Which solvable potential comes closest to a sum of two powers?

In the continuum in three dimensions, H = −∇² + V(r) (ħ = 1, mass ½), with V(r) = r − 1/r. With n radial nodes, bound the levels (n = 0, ℓ = 3), (n = 1, ℓ = 2), (n = 2, ℓ = 1) and (n = 3, ℓ = 0) by pointwise comparison with solvable potentials. Errors, in brackets, are relative to the kinetic energy.

Bounds are rounded outwards (lower ones down, upper ones up). Errors and the gap come from the printed numbers.

Let U be V plus the centrifugal term. If U − W ≥ c everywhere, min–max puts each level above c plus W's level, and U − W ≤ c puts it below. Each c is proved in interval arithmetic, for rounded parameters. Only some of the forms tried are listed. On each side the last is the best, leaving aside any that barely improves on a simpler one. Errors are measured from the middle of the node count's interval.

For n = 0, ℓ = 3, U = r − 1/r + 12/r², and a validated node count gives 4.72675 < E < 4.72676, with a kinetic energy near 1.80.
- The Coulomb form, W = s(s − 1)/r² − b/r, has the level −b²/(2n + 2s)². With s = 4 and b = 10.5: W = 12/r² − 10.5/r and U − W ≥ 6.164, tightest at r ≈ 3.1. Adding −(10.5/8)² ≈ −1.723 gives E ≥ 4.44 (16%).
- The Pöschl–Teller form, W = α²s(s − 1)/sinh²(αr) − α²b(b + 1) sech²(αr), has the level −α²(b − s − 2n)² if b > s + 2n. With α = 0.17, s = 3.67 and b = 15.7: W = 0.28318821/sinh²(0.17r) − 7.577291 sech²(0.17r) and U − W ≥ 8.89986, tightest at r ≈ 2.3 and 4.0. Adding −(0.17·12.03)² ≈ −4.18243 gives E ≥ 4.7174 (0.52%).
- From below, the search found no gain from moving s away from 4 in the Coulomb form.
- The oscillator form, W = s(s − 1)/r² + b²r², has the level b(4n + 2s + 1). With s = 4 and b = 0.403: W = 12/r² + 0.162409r² and U − W ≤ 1.229, tightest at r ≈ 3.4. Adding 0.403·9 ≈ 3.627 gives E ≤ 4.86 (7.4%).
- The trigonometric Rosen–Morse form, W = s(s − 1)α²/sin²(αr) − bα cot(αr), has the level −b²/(2n + 2s)² + α²(n + s)² inside a wall at π/α. With α = 0.32, s = 4.86 and b = 9.85: W = 1.92098304/sin²(0.32r) − 3.152 cot(0.32r) and U − W ≤ 3.3517, tightest at r ≈ 2.2 and 3.9. Adding 1.5552² − (9.85/9.72)² ≈ 1.3917 gives E ≤ 4.744 (0.96%).
- From above, the search found no gain from moving s away from 4 in the oscillator form.
The gap is 1.5%. This is how far the two best curves lie from U:
r | 1.7 | 2.4 | 3.2 | 4.1 | 5.1
probability inside r | 2% | 15% | 49% | 84% | 98%
Pöschl–Teller, below | 0.0444 | 0.0007 | 0.0047 | 0.0001 | 0.0365
trigonometric Rosen–Morse, above | 0.0480 | 0.0018 | 0.0064 | 0.0029 | 0.1078

For n = 1, ℓ = 2, U = r − 1/r + 6/r², and a validated node count gives 5.2929 < E < 5.2930, with a kinetic energy near 1.99.
- Coulomb, with s = 3 and b = 10.4: W = 6/r² − 10.4/r and U − W ≥ 6.131, tightest at r ≈ 3.1. Adding −(10.4/8)² ≈ −1.690 gives E ≥ 4.44 (43%).
- Pöschl–Teller, with α = 0.17, s = 2.67 and b = 16.2: W = 0.12886221/sinh²(0.17r) − 8.052696 sech²(0.17r) and U − W ≥ 9.1027, tightest at r ≈ 1.7 and 4.7. Adding −(0.17·11.53)² ≈ −3.8420 gives E ≥ 5.260 (1.7%).
- Oscillator, with s = 3 and b = 0.372: W = 6/r² + 0.138384r² and U − W ≤ 1.54, tightest at r ≈ 3.9. Adding 0.372·11 ≈ 4.092 gives E ≤ 5.64 (17%).
- Trigonometric Rosen–Morse, with α = 0.32, s = 3.95 and b = 9.51: W = 1.193216/sin²(0.32r) − 3.0432 cot(0.32r) and U − W ≤ 3.7648, tightest at r ≈ 1.7 and 4.7. Adding 1.584² − (9.51/9.9)² ≈ 1.5863 gives E ≤ 5.352 (3.0%).

For n = 2, ℓ = 1, U = r − 1/r + 2/r², and a validated node count gives 5.8476 < E < 5.8477, with a kinetic energy near 2.19.
- Coulomb, with s = 2 and b = 10.4: W = 2/r² − 10.4/r and U − W ≥ 6.131, tightest at r ≈ 3.1. Adding −(10.4/8)² ≈ −1.690 gives E ≥ 4.44 (64%).
- Pöschl–Teller, with α = 0.19, s = 1.73 and b = 14.4: W = 0.04559069/sinh²(0.19r) − 8.005536 sech²(0.19r) and U − W ≥ 8.4663, tightest at r ≈ 1.0 and 4.9. Adding −(0.19·8.67)² ≈ −2.7136 gives E ≥ 5.752 (4.4%).
- Oscillator, with s = 2 and b = 0.352: W = 2/r² + 0.123904r² and U − W ≤ 1.777, tightest at r ≈ 4.3. Adding 0.352·13 ≈ 4.576 gives E ≤ 6.36 (23%).
- Trigonometric Rosen–Morse, with α = 0.34, s = 2.86 and b = 7.71: W = 0.61494576/sin²(0.34r) − 2.6214 cot(0.34r) and U − W ≤ 3.919, tightest at r ≈ 1.1 and 5.2. Adding 1.6524² − (7.71/9.72)² ≈ 2.1012 gives E ≤ 6.03 (8.3%).

For n = 3, ℓ = 0, U = r − 1/r, and a validated node count gives 6.370 < E < 6.371, with a kinetic energy near 2.41.
- Pöschl–Teller, with α = 0.23, s = 0.73 and b = 12.3: W = −0.01042659/sinh²(0.23r) − 8.653911 sech²(0.23r) and U − W ≥ 7.669, tightest at r ≈ 0.36 and 5.1. Adding −(0.23·5.57)² ≈ −1.641 gives E ≥ 6.02 (15%).
- Oscillator, with s = 1 and b = 0.331: W = 0.109561r² and U − W ≤ 2.068, tightest at r ≈ 4.8. Adding 0.331·15 ≈ 4.965 gives E ≤ 7.04 (28%).
- Trigonometric Rosen–Morse, with α = 0.35, s = 1.95 and b = 6.3: W = 0.22693125/sin²(0.35r) − 2.205 cot(0.35r) and U − W ≤ 4.256, tightest at r ≈ 0.76 and 5.7. Adding 1.7325² − (6.3/9.9)² ≈ 2.597 gives E ≤ 6.86 (20%).

By these comparisons, the step from (n = 0, ℓ = 3) up to (n = 1, ℓ = 2) is between 0.51 and 0.64, which proves their order.